Temple and Schur bounds for Fe₃Cr as a triangle with a dangling site

Sites 1, 2, 4 are Fe³⁺ (s = 5/2); site 3 is Cr³⁺ (s = 3/2). H = Σ J Sᵢ·Sⱼ over 4 bonds (model values, cm⁻¹):
J = 50 on 1–2
J = 30 on 3–4
J = −4 on 1–3
J = −3 on 2–3
Bound E(S), the lowest energy of total spin S, and find the ground state's spin.

Bounds are rounded outwards (lower ones down, upper ones up), and the squared elements w and the terms of Schur's sum are rounded up. Errors and differences come from the printed numbers.

With S(…) summing spins, H is H₀ = 50 S₁·S₂ + 30 S₃·S₄ plus V = −4 S₁·S₃ − 3 S₂·S₃. If S(1,2) and S(3,4) have spins a and b, H₀ has Kambe's levels ε = 25 a(a+1) + 15 b(b+1) − 625. Piece by piece,
  −4 S₁·S₃ ≥ −4×(5/2)×(3/2) = −15
  −3 S₂·S₃ ≥ −3×(5/2)×(3/2) = −11.25
So V ≥ −15 − 11.25 = −26.25.

By Weyl, a sector's nth level is at least its nth ε − 26.25; ρ is this bound for n = 2. Its first Kambe state has ⟨H⟩ = η ≥ E, where each bond of V adds J × projection factors × the dot product of the groups it joins. V's squared elements w to other states follow from 6j symbols, and only nonzero ones are listed. Temple gives E ≥ η − Σw/(ρ − η) if η < ρ. The Schur complement gives E ≥ L if L < ρ and Σ w/(ε − 26.25 − L) ≤ η − L.

S = 1, 12 multiplets: (a, b) = (0, 1) at ε = −595, (1, 1) at −545, (1, 2) at −485, (2, 1) at −445, …
  η = −595 + 0 + 0 = −595, and ρ = −571.25.
  To (1, 1) at −545: w = (−4 + 3)²×105/32 < 3.2813
  To (1, 2) at −485: w = (−4 + 3)²×245/32 < 7.6563
  Temple: E ≥ −595 − 10.9376/23.75 ≥ −595.461.
  Schur: L = −595.229 works, as 3.2813/23.979 + 7.6563/83.979 ≤ 0.13685 + 0.09117 = 0.22802 ≤ 0.229.

S = 0, 4 multiplets: (a, b) = (1, 1) at ε = −545, (2, 2) at −385, (3, 3) at −145, (4, 4) at 175.
  η = −545 − 4×(1/2)×(−3/4)×(−2) − 3×(1/2)×(−3/4)×(−2) = −550.25, and ρ = −411.25.
  To (2, 2) at −385: w = (−4 + 3)²×42/5 = 8.4
  Temple: E ≥ −550.25 − 8.4/139 ≥ −550.311.
  Schur: L = −550.311 works, as 8.4/139.061 ≤ 0.0605 ≤ 0.061.

S = 2, 17 multiplets: (a, b) = (1, 1) at ε = −545, (0, 2) at −535, (1, 2) at −485, (2, 1) at −445, …
  η = −545 − 4×(1/2)×(−3/4) − 3×(1/2)×(−3/4) = −542.375, and ρ = −561.25.
  To (0, 2) at −535: w = (−4 + 3)²×147/32 < 4.594
  To (1, 2) at −485: w = (−4 − 3)²×189/320 < 28.95
  To (2, 1) at −445: w = (−4 + 3)²×27/10 = 2.7
  To (2, 2) at −385: w = (−4 + 3)²×147/50 = 2.94
  Temple fails, as η ≥ ρ.
  Schur: L = −561.499 works, as 4.594/0.249 + 28.95/50.249 + 2.7/90.249 + 2.94/150.249 ≤ 18.4498 + 0.5762 + 0.03 + 0.0196 = 19.0756 ≤ 19.124.

Diagonalization certifies −595.130874 ≤ E(1) ≤ −595.130873. Errors from that upper end, relative to η − E ≈ −595 + 595.130873 = 0.130873, with Schur and Ritz keeping the lowest Kambe states exactly:
  Weyl: ≥ −621.25 (19958%)
  Temple: ≥ −595.461 (252%)
  1 state: ≥ −595.229 (75%), ≤ −595 (100%)
  2 states: ≥ −595.151 (15%), ≤ −595.069 (47%)
  3 states: ≥ −595.130884 (<0.01%), ≤ −595.130818 (0.042%)
Second-order perturbation theory, −595 − 3.2813/50 − 7.6563/110 ≈ −595.1352, is too low by 3.3% of η − E.

For other spins Weyl gives E(3) ≥ −511.25 from (1, 2), E(4) ≥ −421.25 from (1, 3), E(5) ≥ −321.25 from (2, 3), and no less for the rest. So S = 1 is lowest, by between −561.499 + 595.130873 = 33.631873 and −550.25 + 595.130874 = 44.880874 cm⁻¹.